Extended Bose–Hubbard model on the anisotropic triangular lattice at fixed chemical potential: moment bootstrap

Each site of the infinite anisotropic triangular lattice (parallel chains, joined by zigzag bonds) holds any number of bosons, n = b†b. A site has 2 chain bonds and 4 zigzag bonds.
H = −Σ_chain (b_i†b_j + h.c.) − 2 Σ_zigzag (b_i†b_j + h.c.) + 4 Σ_chain n_i n_j + 8 Σ_zigzag n_i n_j + 20 Σ n_i(n_i − 1) − 47 Σ n_i.
Bound e, the lowest energy per site over all particle numbers.

Bounds and proved ranges are rounded outwards (lower ends down, upper ends up). Gaps come from the rounded bounds.

For a first lower bound, dropping (b_i − b_j)†(b_i − b_j) ≥ 0 and n_i n_j ≥ 0 from every bond leaves 20n(n − 1) − 57n on each site. For n = 0, 1, 2, … this convex function starts 0, −57, −74, −51, 12, so e ≥ −74.

Trial states give the upper bounds −28.13 from a mean-field product with ⟨n⟩ = 0.92 and |⟨b⟩| = 0.66; −28.55 from a product of clusters of 4 sites.

The bootstrap works with the moments of a large periodic lattice's ground state, which stays a ground state when averaged over the space group, complex conjugation and the global phase. Let 1 be a neighbour of site 0 across a chain bond and 2 be a neighbour across a zigzag bond, and average over the choices. Then
e = −47⟨n⟩ + 20⟨b†²b²⟩ − 2⟨b₀†b₁⟩ − 8⟨b₀†b₂⟩ + 4⟨n₀n₁⟩ + 16⟨n₀n₂⟩.
Minimizing this under constraints that the ground state obeys gives a lower bound. For any operators O, the matrix ⟨O†O′⟩ is positive (positivity), and ⟨[H, O]⟩ = 0 (stationarity). As no O can lower the energy, the matrix G(O, O′) = ½⟨O†[H, O′] + O′†[H, O]⟩ is positive too (stability). For example,
G(b, b) = 47⟨n⟩ − 40⟨b†²b²⟩ + 2⟨b₀†b₁⟩ + 8⟨b₀†b₂⟩ − 8⟨n₀n₁⟩ − 32⟨n₀n₂⟩
G(b†, b†) = −47 + 73⟨n⟩ + 40⟨b†²b²⟩ − 2⟨b₀†b₁⟩ − 8⟨b₀†b₂⟩ + 8⟨n₀n₁⟩ + 32⟨n₀n₂⟩
G(n, n) = 2⟨b₀†b₁⟩ + 8⟨b₀†b₂⟩
G(b², b²) = 54⟨b†²b²⟩ − 80⟨b†³b³⟩ + 4⟨b₀†²b₀b₁⟩ + 16⟨b₀†²b₀b₂⟩ − 16⟨b₀†²b₁†b₀²b₁⟩ − 64⟨b₀†²b₂†b₀²b₂⟩
G(b†b², b†b²) = 7⟨b†²b²⟩ − 73⟨b†³b³⟩ − 40⟨b†⁴b⁴⟩ + 4⟨b₀†²b₀b₁⟩ + 16⟨b₀†²b₀b₂⟩ − 8⟨b₀†²b₁†b₀²b₁⟩ − 32⟨b₀†²b₂†b₀²b₂⟩ + 2⟨b₀†³b₀²b₁⟩ + 8⟨b₀†³b₀²b₂⟩ − 8⟨b₀†³b₁†b₀³b₁⟩ − 32⟨b₀†³b₂†b₀³b₂⟩
G(b†², b†²) = −108 + 424⟨n⟩ + 426⟨b†²b²⟩ + 80⟨b†³b³⟩ − 8⟨b₀†b₁⟩ − 32⟨b₀†b₂⟩ + 64⟨n₀n₁⟩ + 256⟨n₀n₂⟩ − 4⟨b₀†²b₀b₁⟩ − 16⟨b₀†²b₀b₂⟩ + 16⟨b₀†²b₁†b₀²b₁⟩ + 64⟨b₀†²b₂†b₀²b₂⟩
G(b, b†b²) = 7⟨b†²b²⟩ − 40⟨b†³b³⟩ + 2⟨b₀†²b₀b₁⟩ + 8⟨b₀†²b₀b₂⟩ − 8⟨b₀†²b₁†b₀²b₁⟩ − 32⟨b₀†²b₂†b₀²b₂⟩

The first rung is positivity for the operators 1, b₀², b₀³, and b, b† and n on site 0 and its 6 neighbours. Later rungs add stationarity and stability, which grow with the moments in use, and these groups of operators with their adjoints (not counting any that the first rung has):
hops (12 operators): b_i†b_j, n_j on bonds at site 0
far (24 operators): b within two steps
cubics (62 operators): b_i, n_i b_i, n_i b_j, b_i†b_j² on the hops' bonds
pairs (25 operators): b_i², b_i b_j there
quartics (37 operators): b_i†²b_i², b_i†²b_i b_j, n_i n_j there
integers: ⟨O†(n₀ − m)(n₀ − m − 1)O′⟩ is positive, for m = 0…3 and O of degree 2 or less
Each dual certificate is checked in interval arithmetic. Its residual is controlled by a priori bounds ⟨b†ᵏbᵏ⟩ ≤ 2.5, 3.5, 3.5, 2.2, … for k = 1, 2, …, which follow from G(bᵏ, bᵏ) ≥ 0.

Each row keeps the earlier constraints. Where there was a choice, the first column shows the gap that each candidate would leave, and the best was taken. Gaps to −28.55 are relative to the size of the best trial state's hopping energy, which is 4.75.
gap if added | added | moments | largest matrix | e ≥ | gap | seconds (other candidates excluded)
– | first rung | 15 | 8 | −37.01 | 178% | 0.03
– | stationarity and stability | 51 | 8 | −37.01 | 178% | 0.03
hops 52%, far 178%, cubics 67%, pairs 178%, quartics 178%, integers 152% | hops | 227 | 20 | −31.03 | 52% | 0.2
far 52%, cubics 39%, pairs 44%, quartics 40%, integers 52% | cubics | 283 | 38 | −30.41 | 39% | 0.3
far 38%, pairs 38%, quartics 34%, integers 37% | quartics | 1592 | 57 | −30.16 | 34% | 8
far 30%, pairs 33%, integers 32% | far | 2323 | 57 | −29.98 | 30% | 23
pairs 29%, integers 28% | integers | 2323 | 57 | −29.88 | 28% | 23
– | pairs | 2325 | 57 | −29.87 | 28% | 28
The last rung has 121 stationarity equations. Its gap is 44% without stability, 38% without hops, 35% without quartics, 33% without cubics, 31% without far, 29% without integers and still 28% without pairs or without stationarity.

Some optimal moments of the first and last rungs follow. They are uncertified, and quantities at an optimum use their unrounded values. Extremizing a moment on the last rung, with the energy held below the best trial state's, proves a range for it. A dash marks a first-rung moment that isn't in e, or a range that wasn't calculated.
moment | first rung | last rung | proved range
⟨n⟩ | 1.00 | 0.92 | 0.77 to 1.04
⟨b†²b²⟩ | 0.00 | 0.16 | 0.03 to 0.40
⟨b₀†b₁⟩ | 1.00 | 0.51 | 0.02 to 0.73
⟨b₀†b₂⟩ | 1.000 | 0.566 | –
⟨n₀n₁⟩ | 1.000 | 0.811 | –
⟨b†³b³⟩ | – | 0.013 | –
At the last optimum, G(b, b†b²)² ≤ G(b, b) G(b†b², b†b²) reads 0.655² ≤ 11.1 × 1.57. The bounds leave open whether the density is exactly 1. In all, −29.87 ≤ e ≤ −28.55. Fitted to the last rung's moments, the operator A ≈ b₀ + 1.27n₀b₀ − 0.16 Σ_chain b_j − 0.55 Σ_zigzag b_j − 0.026n₀ Σ_chain b_j + 0.28n₀ Σ_zigzag b_j − 0.19 Σ_chain n_j b_j + 0.12 Σ_zigzag n_j b_j has ⟨A†A⟩ = 0.048 before rounding, against 0.92 for its first term alone, so its square is a nearly tight constraint.

With stationarity, stability, hops, cubics and quartics added, at other chemical potentials:
coefficient of Σ n | e ≥ | trial state's e | ⟨n⟩
−27 | −14.24 | −12.82 | 0.48 to 0.80
−37 | −21.56 | −19.99 | 0.62 to 0.95
−57 | −39.83 | −38.26 | 0.87 to 1.17
−67 | −50.67 | −49.00 | 0.98 to 1.30